10 repelling beads joined by 9 springs into a tree

Classical beads a to j move in three dimensions. Each of the springs ab, bc, cd, cj, de, ef, eg, eh, ei has the energy r²/2, and each of the 45 pairs of beads adds 1/r, r being their distance. Springs can cross. Enclose the lowest energy E₀.

Bounds are rounded outwards (lower ones down, upper ones up), the best c down, and energies in other dimensions up. Unless stated otherwise, gaps come from the printed bounds.

For any w > 0, 1/r ≥ m(w) − wr²/2 with m = (3/2)w^(1/3), and equality at w = 1/r³. Giving each pair a weight w leaves Σ m(w) plus a quadratic form in the positions, with the matrix Ω = L − L(w), where L is the springs' graph Laplacian and L(w) that of the weights. So Ω ⪰ 0 proves E₀ ≥ Σ m(w).

Equal weights. The degrees are 1, 2, 3, 2, 5, 1, 1, 1, 1, 1, and det(λ − L) = λ(λ − 1)³(λ⁶ − 15λ⁵ + 81λ⁴ − 195λ³ + 211λ² − 89λ + 10). Its lowest nonzero root, 0.1723, must cover the eigenvalue 10w of L(w), so w = 0.01723 and E₀ ≥ 17.43.

Paths. There are 9, 15, 8, 9, 4 pairs at graph distances D = 1, 2, 3, 4, 5. Try w = c/D³. By Cauchy–Schwarz a pair's r² is at most D times the sum of r² along a shortest path, so it loads each spring there by c/D², shared equally among such paths. The loads, divided by c, are
de: 1 + 5/4 + 6/9 + 9/16 + 4/25 = 3.6392
cd: 1 + 3/4 + 7/9 + 9/16 + 4/25 = 3.2503
bc: 1 + 3/4 + 3/9 + 5/16 + 4/25 = 2.5558
ef eg eh ei: 1 + 4/4 + 1/9 + 2/16 + 1/25 = 2.2761
cj: 1 + 2/4 + 2/9 + 4/16 = 1.9722
ab: 1 + 1/4 + 2/9 + 1/16 + 4/25 = 1.6947
Loads up to 1 keep Ω ⪰ 0, so c ≈ 0.2748. The unrounded c gives m ≈ 0.9752, 0.4876, 0.3251, 0.2438, 0.1950 and E₀ ≥ 21.66. Testing Ω directly allows c = 0.3711, for 23.94.

Free weights. E is convex in the Gram matrix of the beads, so its minimum in 9 dimensions is easy to find, and its unrounded distances give the best w, here rounded down.
pairs | D | r | w | m | r in 3D
ab | 1 | 1.169 | 0.626 | 1.2832 | 1.17
bc | 1 | 1.420 | 0.349 | 1.0561 | 1.42
cd | 1 | 1.592 | 0.247 | 0.9411 | 1.59
cj | 1 | 1.213 | 0.56 | 1.2364 | 1.21
de | 1 | 1.736 | 0.191 | 0.8638 | 1.74
ef eg eh ei | 1 | 1.337 | 0.418 | 1.1215 | 1.33–1.35
ac | 2 | 2.587 | 0.0577 | 0.5796 | 2.59
bd | 2 | 2.861 | 0.0427 | 0.5243 | 2.86
bj | 2 | 1.993 | 0.126 | 0.7520 | 1.99
ce | 2 | 3.328 | 0.0271 | 0.4506 | 3.33
df dg dh di | 2 | 2.561 | 0.0595 | 0.5856 | 2.43–2.70
dj | 2 | 2.418 | 0.0707 | 0.6202 | 2.42
fg fh fi gh gi hi | 2 | 2.020 | 0.121 | 0.7419 | 1.78–2.59
ad | 3 | 3.997 | 0.0156 | 0.3748 | 4.00
aj | 3 | 2.980 | 0.0377 | 0.5030 | 2.97
be | 3 | 4.554 | 0.0105 | 0.3285 | 4.56
cf cg ch ci | 3 | 4.029 | 0.0152 | 0.3716 | 3.87–4.20
ej | 3 | 4.041 | 0.0151 | 0.3708 | 4.05
ae | 4 | 5.654 | 0.00553 | 0.2653 | 5.66
bf bg bh bi | 4 | 5.202 | 0.0071 | 0.2883 | 5.04–5.54
fj gj hj ij | 4 | 4.696 | 0.00965 | 0.3194 | 4.54–5.11
af ag ah ai | 5 | 6.269 | 0.00405 | 0.2391 | 6.10–6.69
Ω has the diagonal 0.241, 0.817, 1.698, 1.195, 3.079, 0.124, 0.124, 0.124, 0.124, 0.152, and exact elimination finds only the positive pivots 0.241, 0.238, 0.358, 0.173, 0.262, 0.002, 0.002, 0.001, 0.0004. So E₀ ≥ 26.30. Weights of 14 digits (<0.01 s) give 26.32, and with the best of 150 descents in 3D,
26.32 ≤ E₀ ≤ 26.45.

Relative to the upper bound, the gap is 34% with equal weights, 18% with paths, 9.5% with the best c and 0.49% with free weights. The relaxed optimum spans 5 dimensions (numerically), with Σx² = 52.3, 3.21, 2.04, 2.04, 2.04 along its principal axes. The trial has Σx² = 52.6, 5.85, 3.36. Of the gap, from unrounded values, under 0.1% is the quadratic form Ω, and the tangents lose over 99.9%, led by the rows of fg (87.6%), df (5.1%) and fj (2.6%). The best energies found in 1D (30.66) and in 2D (26.82) obey the same bound.